A renormalized lower bound for a spin-½ chain with XXX and XZ terms

Each site n ∈ ℤ has a spin ½, with Pauli matrices Xₙ, Yₙ, Zₙ, and

H = Σₙ [−XₙXₙ₊₁Xₙ₊₂ + XₙZₙ₊₁].

Bound the ground-state energy per site, e, by consistent marginals that a matrix-product tensor compresses.

Bounds are rounded outwards (lower ones down, upper ones up). Gaps come from the printed numbers.

Take the matrix-product state with A(↑) = [[22, −5], [5, −8]] and A(↓) = [[30, 4], [−4, −9]]. On the entries 11, 12, 22 of a symmetric M, its transfer map M → ΣAMAᵀ is [[1384, 20, 41], [−10, −487, 4], [41, −8, 145]], with leading eigenvalue 1385.25. Contracting with the left and right fixed points [[0.968, 0.005], [0.005, 0.032]] and [[0.968, −0.005], [−0.005, 0.032]] (shown rounded) gives ⟨XₙXₙ₊₁Xₙ₊₂⟩ = 0.85828 and ⟨XₙZₙ₊₁⟩ = −0.29961, so e ≤ −1.1578. Bond dimension χ = 16 gives e ≤ −1.15826. The best product state found has −1.15427, which puts the correlation energy at about 0.00399. Gaps to −1.15826, in brackets below, are fractions of that.

Minimizing the energy over density matrices of a window whose left and right marginals agree gives e ≥ −1.225 on 3 sites (17×), −1.172 on 4 (344%), −1.1617 on 5 (86%), −1.1598 on 6 (39%) and −1.15849 on 7 (5.8%), the last in 2 s.

Beyond six sites, keep only ω = (1⊗W⊗1)ρ(1⊗W⊗1)ᵀ, of side 4χ², where W sends the inner spins to the product of their matrices: ↑↑ → [[459, −70], [70, 39]], ↑↓ → [[680, 133], [182, 92]], ↓↑ → [[680, −182], [−133, 92]], ↓↓ → [[884, 84], [−84, 65]], and so on. If R and L multiply in one more spin's matrix on the right and on the left, the next length's ω′ ⪰ 0 has tr_right ω′ = (1⊗R)ω(1⊗R)ᵀ and tr_left ω′ = (L⊗1)ω(L⊗1)ᵀ. The true state meets all these conditions whatever the tensor, so each entry below is a lower bound on e. A column ends when it stalls, closes the gap or grows costly.

sites | side of ρ | the tensor above | a χ = 3 tensor with energy −1.15826 | a χ = 4 tensor with energy −1.15826
8 | 256 | −1.1597 (36%), 0.2 s | −1.15871 (11%), 0.6 s | −1.15839 (3.3%), 4 s
12 | 4096 | −1.1597 (36%), 0.3 s | −1.15870 (11%), 1 s | −1.15837 (2.8%), 16 s
16 | 65536 | not run | −1.15870 (11%), 3 s | −1.15837 (2.8%), 29 s

Compression leaves a gap of 0.00011 at best in this table, 2.1 times smaller than the 0.00023 of seven full sites. A random χ = 2 tensor gives −1.15951 (31%) on 12 sites, which beats the tensor above there. Altogether −1.15837 ≤ e ≤ −1.15826. The lower bound comes from the table's entry for 16 sites and χ = 4, and the upper from the state with χ = 16, by separate certificates that are not printed.

uncertified mean | optimum on 16 sites, χ = 4 | a trial state of large χ
XₙXₙ₊₁Xₙ₊₂ | 0.8565 | 0.8570
XₙZₙ₊₁ | −0.3018 | −0.3012